A particle in a floor plan of 15 rectangles

· · A · ·
· B C D ·
E F G H I
J K L M N
· O · · ·

The columns are 4, 1, 2, 2 and 1 wide, and the rows, from the top, 2, 1, 2, 1 and 1 high. Bound the lowest eigenvalue λ of the continuum −∇² in the lettered region, with ψ = 0 on its walls. Where is the coarse lower bound's slack?

Bounds are rounded outwards (lower ones down, upper ones up). Gaps come from the printed bounds.

Enlarging the region lowers λ, so the enclosing 10×7 box gives λ ≥ π²(1/100 + 1/49) ≥ 0.3001. Rounding it into a disc of the same area 40 also lowers it (Faber–Krahn), so λ ≥ 2.4048²π/40 ≥ 0.4542. Along a wall-to-wall chord of length ℓ, the kinetic energy is at least π²/ℓ² per unit probability. Summed over the axis-parallel chords through a point, 1/ℓ² is 1/100 + 1/36 = 17/450 in G and L; 1/100 + 1/25 = 1/20 in F and K; 1/36 + 1/25 = 61/900 in C; 1/100 + 1/16 = 29/400 in H and M; 1/25 + 1/25 = 2/25 in B; 1/25 + 1/16 = 41/400 in D; and no less in A, E, I, J, N and O. So λ ≥ 17π²/450 ≥ 0.3728.

The inscribed 5×4 rectangle BCDFGHKLM gives λ ≤ 41π²/400 ≤ 1.012. A better trial state mixes the normalized ground states of three rectangles, each extended by zero: u₁ on BCDFGHKLM (5×4, level 1.012), u₂ on EFGHIJKLMN (10×3, level 1.196) and u₃ on ACGL (2×6, level 2.742). Where they overlap, (∫uᵢuⱼ, ∫∇uᵢ·∇uⱼ) is (0.673, 0.483) for u₁u₂; (0.597, 0.400) for u₁u₃; (0.322, 0.121) for u₂u₃. These are rounded to the safe side, and ψ = 10u₁ + 6u₂ + u₃ has ∫ψ² ≥ 233.564 and ∫|∇ψ|² ≤ 214.41, so λ ≤ 0.9180.

Hersch's method gives each shared edge its own number p, and adds p∫ψ² over that edge to the energy on one side and −p∫ψ² on the other, which changes nothing in total. Each rectangle then separates into intervals with these Robin coefficients at their ends (∞ at walls), and λ is at least the lowest rectangle's level. The table gives each interval's two coefficients and its ground state, with rounded constants and coordinates measured within the rectangle, and adds up the exact levels, each rounded down.

rectangle | x ends: ground state | y ends: ground state | level ≥
A | (∞, ∞): sin(πx/2) | (−1.33, ∞): sinh(1.32(2−y)) | 2.467 − 1.733 = 0.734
B | (∞, −0.8): sin(0.759x) | (−0.94, ∞): sin(0.422(1−y)) | 0.576 + 0.177 = 0.753
C | (0.8, 0.54): cos(0.732x − 0.83) | (−0.46, 1.33): sin(0.447(1−y) + 0.32) | 0.536 + 0.199 = 0.735
D | (−0.54, ∞): sinh(0.247(2−x)) | (−0.72, ∞): sin(0.891(1−y)) | −0.061 + 0.794 = 0.733
E | (∞, −0.63): sinh(0.621x) | (0.64, ∞): sin(1.06(2−y)) | −0.387 + 1.118 = 0.731
F | (0.63, −0.3): sin(0.356x + 0.51) | (0.63, 0.94): cos(0.779y − 0.68) | 0.126 + 0.607 = 0.733
G | (0.3, 0.22): cos(0.488x − 0.55) | (0.76, 0.46): cos(0.702y − 0.82) | 0.237 + 0.493 = 0.730
H | (−0.22, 1.17): sin(0.362(2−x) + 0.30) | (0.8, 0.72): cos(0.775y − 0.80) | 0.131 + 0.600 = 0.731
I | (−1.17, ∞): sinh(0.726(1−x)) | (0.9, ∞): sin(1.12(2−y)) | −0.528 + 1.261 = 0.733
J | (∞, −0.54): sinh(0.524x) | (∞, −0.64): sin(1.00y) | −0.275 + 1.005 = 0.730
K | (0.54, 0.01): cos(0.683x − 0.67) | (3.03, −0.63): sin(0.520y + 0.17) | 0.466 + 0.270 = 0.736
L | (−0.01, 0.14): cos(0.242x + 0.041) | (∞, −0.76): sin(0.828y) | 0.058 + 0.686 = 0.744
M | (−0.14, 0.85): sin(0.397(2−x) + 0.44) | (∞, −0.8): sin(0.759y) | 0.157 + 0.576 = 0.733
N | (−0.85, ∞): sin(0.661(1−x)) | (∞, −0.9): sin(0.542y) | 0.436 + 0.294 = 0.730
O | (∞, ∞): sin(πx) | (∞, −3.03): sinh(3.02y) | 9.869 − 9.094 = 0.775

Hence λ ≥ 0.730, set by G, J and N. Subdividing tightens this. Each row below uses the optimal p on its grid for the lower bound, and Rayleigh–Ritz with piecewise biquadratic functions for the upper one. Graded parts grow as 1:3:5:… from both ends.

parts per side | numbers p | functions | lower | upper | gap/upper | time
1 | 20 | 41 | 0.733 | 0.789 | 7.1% | 10 ms
2 equal | 100 | 201 | 0.749 | 0.783 | 4.3% | 30 ms
4 equal | 440 | 881 | 0.763 | 0.780 | 2.2% | 60 ms
8 equal | 1840 | 3681 | 0.7712 | 0.7785 | 0.94% | 0.2 s
8 graded | 1840 | 3681 | 0.7743 | 0.7778 | 0.45% | 0.2 s
16 graded | 7520 | 15041 | 0.77665 | 0.77764 | 0.13% | 0.8 s

The certificate's 0.730 closes 85% of the gap between Faber–Krahn's 0.4542 and the upper bound 0.77764.

With undivided rectangles, the best p makes all 15 levels equal, and their Lagrange multipliers act as probabilities. On the best trial state the 15 inequalities have a total slack of 0.77764 − 0.733 ≈ 0.045. The shares, uncertified, are:

rectangle | multiplier | trial probability | slack
G | 40.3% | 42.6% | 5.2%
H | 19.4% | 20.3% | 12.0%
F | 11.1% | 10.3% | 23.8%
C | 9.6% | 8.1% | 28.8%
L | 4.0% | 4.6% | 1.4%
E | 5.0% | 4.5% | 4.8%
M | 2.1% | 2.3% | 0.3%
D | 2.4% | 2.3% | 5.7%
K | 1.9% | 1.7% | 7.0%
J | 1.2% | 1.0% | 0.4%
A | 1.3% | 0.8% | 3.7%
B | 0.9% | 0.8% | 4.4%
I | 0.7% | 0.6% | 1.8%
N | 0.1% | 0.1% | 0.1%
O | <0.1% | <0.1% | 0.6%